A local average in the hard-core lattice gas on a three-dimensional net with coordination 6

The infinite net has sites A, B and C in each cell (x,y,z). The bonds are A–B(−1,0,0), A–B(−1,−1,0), A–B(−1,0,−1), A–C, A–C(0,−1,0), A–C(0,0,−1), B–C, B–C(0,−1,0), B–C(0,0,−1) and their translates, where a bare letter means cell 0. Each site holds n = 0 or 1 particles. The Boltzmann weight has a factor (1 − nᵢnⱼ) for each bond and (1/3)^nᵢ for each site. Bound ⟨nᵢ⟩ on site C, averaged over the lattice's symmetries, in any periodic Gibbs state.

Bounds are rounded outwards (lower ones down, upper ones up), and the gaps between them come from the printed numbers.

Averaging over lattice symmetries keeps a state Gibbs. In a Gibbs state any finite set of free sites has Boltzmann probabilities given its boundary (the Dobrushin–Lanford–Ruelle equations), but the boundary's distribution is unknown. So any quantity's average lies between its least and greatest conditional mean, and terms that average to zero by symmetry may be added to it first. The tables give these conditional means, with one boundary state for each distinct row of means, and in each ⟨X⟩ is the wanted average. Boundary states that break an exclusion, or leave the free sites no allowed state, cannot occur and are left out.

Let site 0 = A be free, with the boundary 1 = B(−1,0,0), 2 = B(−1,−1,0), 3 = B(−1,0,−1), 4 = C, 5 = C(0,−1,0), 6 = C(0,0,−1). Take X = n₀ and Y = (n₄ + n₅ + n₆)/3. By symmetry ⟨X⟩ = ⟨Y⟩.
boundary | odds 0:1 | X | Y | X − (X − Y) | X − (1/5)(X − Y)
000000 | 3:1 | 1/4 | 0 | 0 | 1/5
000001 | 1:0 | 0 | 1/3 | 0.333 | 0.067
000011 | 1:0 | 0 | 2/3 | 0.667 | 0.133
000111 | 1:0 | 0 | 1 | 1.000 | 1/5
001000 | 1:0 | 0 | 0 | 0 | 0
X − (X − Y) is least at 000000 and 001000, so ⟨X⟩ ≥ 0. X − (1/5)(X − Y) is greatest at 000000 and 000111, so ⟨X⟩ ≤ 1/5.

Using every such identity gives a linear program for the boundary states' probabilities. Each row below adds one set of free sites, which replaces any that it contains. Gaps are relative to |⟨nᵢ⟩|, which is 0.126 at the last row's midpoint.
region added | unknowns | ⟨nᵢ⟩ ≥ | ⟨nᵢ⟩ ≤ | gap | time
each single site | 33 | 0.052 | 0.200 | 117% | 0.02 s
C(0,−1,0), A | 132 | 0.052 | 0.154 | 81% | 0.04 s
B(−1,−1,0), A | 317 | 0.099 | 0.138 | 31% | 0.1 s
B(−1,−1,0), C(0,−1,0), A | 756 | 0.106 | 0.138 | 25% | 0.6 s
C(0,0,−1), A(0,1,−1), A | 2,016 | 0.113 | 0.138 | 20% | 9 s

In row 3, the range is [0.000, 0.251] from one region and its own symmetries alone, [0.071, 0.174] with identities between single sites and [0.099, 0.151] with those between pairs. With the weight (1/3)^(nᵢ) changed to w^(nᵢ), row 3 gives [0.066, 0.074] at w = 1/8, [0.083, 0.101] at w = 1/5, [0.111, 0.175] at w = 1/2 and [0.114, 0.205] at w = 2/3.